Density-matrix bounds for HNS⁻ as S–N–H bends, (7e, 6o)

The model geometry is Cs, with these bond lengths in Å: N–S 1.69; N–H 1.04. Angle: H–N–S 104°. From there the angle S–N–H is set to θ = 75°, 90°, 105°, 120°, 135°, 150°, 165° and 180°. At each point H is the Coulomb Hamiltonian of 7 electrons in the 6 natural orbitals of a ²A″ CASSCF/def2-SVP solution, with 9 inner orbitals (8 a′, 1 a″) kept full. This finite model is defined by its integrals in double precision, and its lower bounds say nothing about the continuum.

Orbitals at 105° (Cs labels; main atomic weights):
1 (a″): π(N–S); S 3p 68%, N 2p 32%
2 (a′): σ(N–H); N 2p 55%, H 1s 40%
3 (a′): σ(N–S); N 2p 52%, S 3p 43%
4 (a″): π*(N–S); N 2p 66%, S 3p 32%
5 (a′): σ*(N–S); S 3p 48%, N 2p 30%
6 (a′): σ*(N–H); H 1s 53%, N 2p 33%

E(θ) is H's lowest doublet eigenvalue, in millihartree (mEh) from −452.317 hartree. The correlation energy will mean its depth below Φ, the high-spin determinant of these orbitals with most weight in that state. How do the lower bounds hold up along this path, and what do they prove about its shape?

Energy bounds are rounded outwards (lower ones down, upper ones up). The gaps and percentages that follow come from the printed numbers.

⟨H⟩ is linear in the one- and two-electron density matrices (the moments), so its minimum under conditions that every state obeys is a lower bound, here certified in interval arithmetic. The minimizing moments are called the optimum. With annihilators a, occupations n = a†a and their total N, ⟨B†B⟩ ≥ 0 for any linear combination B of monomials aa (D), a†a† (Q) or a†a (G). For aaa (T1) or a†aa (T2), the three-electron terms cancel in ⟨B†B + BB†⟩ ≥ 0. With S_z = S = 1/2, the sum rules are ⟨X(N↑ − 4)⟩ = ⟨X(N↓ − 3)⟩ = ⟨XS₊⟩ = 0 for X = 1 or a†a.

Full CI gives the trial state Ψ (²A″), which is numerically exact, so the gaps below are the lower bounds' own slack.
θ | natural occupations | weight of Φ | correlation energy | E ≤
75° | 1.98 1.97 1.96 1.02 0.04 0.03 | 0.96 | 68.2 | −35.120
90° | 1.98 1.97 1.96 1.02 0.04 0.03 | 0.96 | 67.3 | −58.924
105° | 1.98 1.97 1.96 1.02 0.04 0.03 | 0.96 | 65.9 | −66.022
120° | 1.98 1.97 1.96 1.02 0.04 0.03 | 0.96 | 64.8 | −59.195
135° | 1.98 1.97 1.96 1.02 0.04 0.02 | 0.96 | 63.8 | −41.793
150° | 1.98 1.97 1.96 1.01 0.04 0.02 | 0.96 | 62.2 | −18.174
165° | 1.99 1.97 1.97 1.01 0.04 0.02 | 0.96 | 58.8 | 5.163
180° | 1.99 1.98 1.97 1.01 0.03 0.02 | 0.97 | 52.7 | 18.096

Lower bounds, with each gap as a share of the correlation energy:
θ | DQ | DQG | DQG+T1 | DQG+T1+T2
75° | −263 (334%) | −38.00 (4.2%) | −36.373 (1.8%) | −35.369 (0.37%)
90° | −267 (309%) | −61.89 (4.4%) | −60.118 (1.8%) | −59.150 (0.34%)
105° | −261.2 (296%) | −69.01 (4.5%) | −67.161 (1.7%) | −66.227 (0.31%)
120° | −246.6 (289%) | −62.23 (4.7%) | −60.296 (1.7%) | −59.383 (0.29%)
135° | −223.9 (285%) | −44.92 (4.9%) | −42.870 (1.7%) | −41.968 (0.27%)
150° | −195.4 (285%) | −21.46 (5.3%) | −19.216 (1.7%) | −18.334 (0.26%)
165° | −163.9 (288%) | 1.69 (5.9%) | 4.191 (1.7%) | 5.023 (0.24%)
180° | −102.7 (229%) | 13.46 (8.8%) | 17.077 (1.9%) | 18.014 (0.16%)
mean seconds | 0.09 | 0.2 | 0.3 | 1.9

Next is the DQG optimum, uncertified. An eigenvalue is the least value of a condition's mean square over B with coefficients of norm 1 (– if above −10⁻⁵).
θ | DQG gap | largest difference from Ψ's occupations | T1 eigenvalue | T2 eigenvalue | gap closed by T1
75° | 2.88 | 0.0044 | −0.0032 | −0.0044 | 56%
90° | 2.966 | 0.0043 | −0.0034 | −0.0049 | 60%
105° | 2.988 | 0.0038 | −0.0039 | −0.0053 | 62%
120° | 3.035 | 0.0037 | −0.0042 | −0.0056 | 64%
135° | 3.127 | 0.0039 | −0.0042 | −0.0057 | 66%
150° | 3.286 | 0.0040 | −0.0038 | −0.0056 | 68%
165° | 3.473 | 0.0037 | −0.0033 | −0.0050 | 72%
180° | 4.636 | 0.0054 | −0.0038 | −0.0061 | 78%

At 105°, Ψ has the leading weights |222100⟩ 0.958, |121210⟩ 0.015, |202102⟩ 0.0090 (digits are occupations of that point's natural orbitals, in order). The DQG optimum violates T1, for example on orbitals 2 [σ(N–H)], 3 [σ(N–S)], 5 [σ*(N–S)] and 6 [σ*(N–H)]. Take B₁ = a₅↑a₃↓a₃↑ and B₂ = a₆↓a₃↑a₂↑ (braces are anticommutators).
rounded mean of | Ψ | DQG
{B₁†, B₁} = n₃↑n₃↓n₅↑ + (1−n₃↑)(1−n₃↓)(1−n₅↑) = 1 − n₃↑ − n₃↓ − n₅↑ + n₃↑n₃↓ + n₃↑n₅↑ + n₃↓n₅↑ | 0.0012 | 0.0013
{B₂†, B₂} = n₂↑n₃↑n₆↓ + (1−n₂↑)(1−n₃↑)(1−n₆↓) | 0.0017 | 0.0011
{B₁†, B₂} = −[n₃↑ + (1−n₃↑)]a†₃↓a†₅↑a₆↓a₂↑ = −a†₃↓a†₅↑a₆↓a₂↑ | 0.0005 | 0.0025
In the last column the cross term's size exceeds the Cauchy–Schwarz limit √(0.0013×0.0011) = 0.0012. For B = B₁ − B₂, ⟨B†B + BB†⟩ = 0.0013 + 0.0011 − 2×0.0025 = −0.0026, against 0.0019 in Ψ. Alone, this 2×2 block gives E ≥ −68.98, closing 1.0% of the gap.

That optimum also violates T2, for example on orbitals 2 [σ(N–H)], 3 [σ(N–S)], 5 [σ*(N–S)] and 6 [σ*(N–H)]. Take B₁ = a†₆↓a₆↑a₅↑ and B₂ = a†₃↓a₆↑a₂↑.
rounded mean of | Ψ | DQG
{B₁†, B₁} = n₅↑n₆↑(1−n₆↓) + (1−n₅↑)(1−n₆↑)n₆↓ = n₆↓ + n₅↑n₆↑ − n₅↑n₆↓ − n₆↑n₆↓ | 0.0017 | 0.0012
{B₂†, B₂} = n₂↑(1−n₃↓)n₆↑ + (1−n₂↑)n₃↓(1−n₆↑) | 0.0007 | 0.0011
{B₁†, B₂} = [n₆↑ + (1−n₆↑)]a†₃↓a†₅↑a₆↓a₂↑ = a†₃↓a†₅↑a₆↓a₂↑ | −0.0005 | −0.0025
In the last column the cross term's size exceeds the Cauchy–Schwarz limit √(0.0012×0.0011) = 0.0011. For B = B₁ + B₂, ⟨B†B + BB†⟩ = 0.0012 + 0.0011 − 2×0.0025 = −0.0027, against 0.0014 in Ψ. Alone, this 2×2 block gives E ≥ −68.98, closing 1.0% of the gap.

At 180°, where the DQG gap is largest in mEh, Ψ has the leading weights |222100⟩ 0.965, |121210⟩ 0.0093, |220120⟩ 0.0049. The DQG optimum violates T1, for example on orbitals 2 [σ(N–H)], 3 [σ(N–S, N–H)] and 6 [σ*(N–H)]. Take B₁ = a₆↑a₂↓a₂↑ and B₂ = a₆↑a₃↑a₂↓.
rounded mean of | Ψ | DQG
{B₁†, B₁} = n₂↑n₂↓n₆↑ + (1−n₂↑)(1−n₂↓)(1−n₆↑) = 1 − n₂↑ − n₂↓ − n₆↑ + n₂↑n₂↓ + n₂↑n₆↑ + n₂↓n₆↑ | 0.0043 | 0.0035
{B₂†, B₂} = n₂↓n₃↑n₆↑ + (1−n₂↓)(1−n₃↑)(1−n₆↑) | 0.0023 | 0.0000
{B₁†, B₂} = −[n₂↓n₆↑ − (1−n₂↓)(1−n₆↑)]a†₂↑a₃↑ = (1 − n₂↓ − n₆↑)a†₂↑a₃↑ | 0.0022 | 0.0023
In the last column B₂ has a mean square of about zero, which by Cauchy–Schwarz leaves no room for such a cross term. For B = B₁ − 2B₂, ⟨B†B + BB†⟩ = 0.0035 + 4×0.0000 − 4×0.0023 = −0.0057, against 0.0047 in Ψ. Alone, this 2×2 block gives E ≥ 13.53, closing 1.5% of the gap.

That optimum also violates T2, for example on orbitals 1 [π(N–S)], 3 [σ(N–S, N–H)], 4 [π*(N–S)], 5 [σ*(N–S)] and 6 [σ*(N–H)]. Take B₁ = a†₅↑a₃↓a₁↓, B₂ = a†₃↑a₄↓a₃↓ and B₃ = a†₆↑a₆↓a₄↓, with {B₁†, B₃} = 0.
rounded mean of | Ψ | DQG
{B₁†, B₁} = n₁↓n₃↓(1−n₅↑) + (1−n₁↓)(1−n₃↓)n₅↑ = n₅↑ + n₁↓n₃↓ − n₁↓n₅↑ − n₃↓n₅↑ | 0.9714 | 0.9700
{B₂†, B₂} = (1−n₃↑)n₃↓n₄↓ + n₃↑(1−n₃↓)(1−n₄↓) | 0.0090 | 0.0091
{B₃†, B₃} = n₄↓(1−n₆↑)n₆↓ + (1−n₄↓)n₆↑(1−n₆↓) | 0.0030 | 0.0004
{B₁†, B₂} = [n₃↓ + (1−n₃↓)]a†₁↓a†₃↑a₅↑a₄↓ = a†₁↓a†₃↑a₅↑a₄↓ | −0.0718 | −0.0842
{B₂†, B₃} = −[n₄↓ + (1−n₄↓)]a†₃↓a†₆↑a₆↓a₃↑ = −a†₃↓a†₆↑a₆↓a₃↑ | 0.0020 | 0.0026
For B = B₁ + 8B₂ − 10B₃, the last column gives ⟨B†B + BB†⟩ = 0.9700 + 64×0.0091 + 100×0.0004 − 16×0.0842 − 160×0.0026 = −0.1708, against 0.3786 in Ψ. Alone, this 3×3 block gives E ≥ 13.51, closing 1.1% of the gap.

One point's lower bound and another's upper bound enclose E(180°) − E(105°), which the trial energies put at 84.118.
conditions | at least | at most | width over that
DQG | 13.46 − (−66.022) = 79.482 | 18.096 − (−69.01) = 87.106 | 9.1%
DQG+T1 | 17.077 − (−66.022) = 83.099 | 18.096 − (−67.161) = 85.257 | 2.6%
DQG+T1+T2 | 18.014 − (−66.022) = 84.036 | 18.096 − (−66.227) = 84.323 | 0.34%
DQG proves that 105° is the lowest of these points in this orbital space, whereas DQ cannot rule out 75°, 90°, 120°, 135°, 150°, 165° or 180°.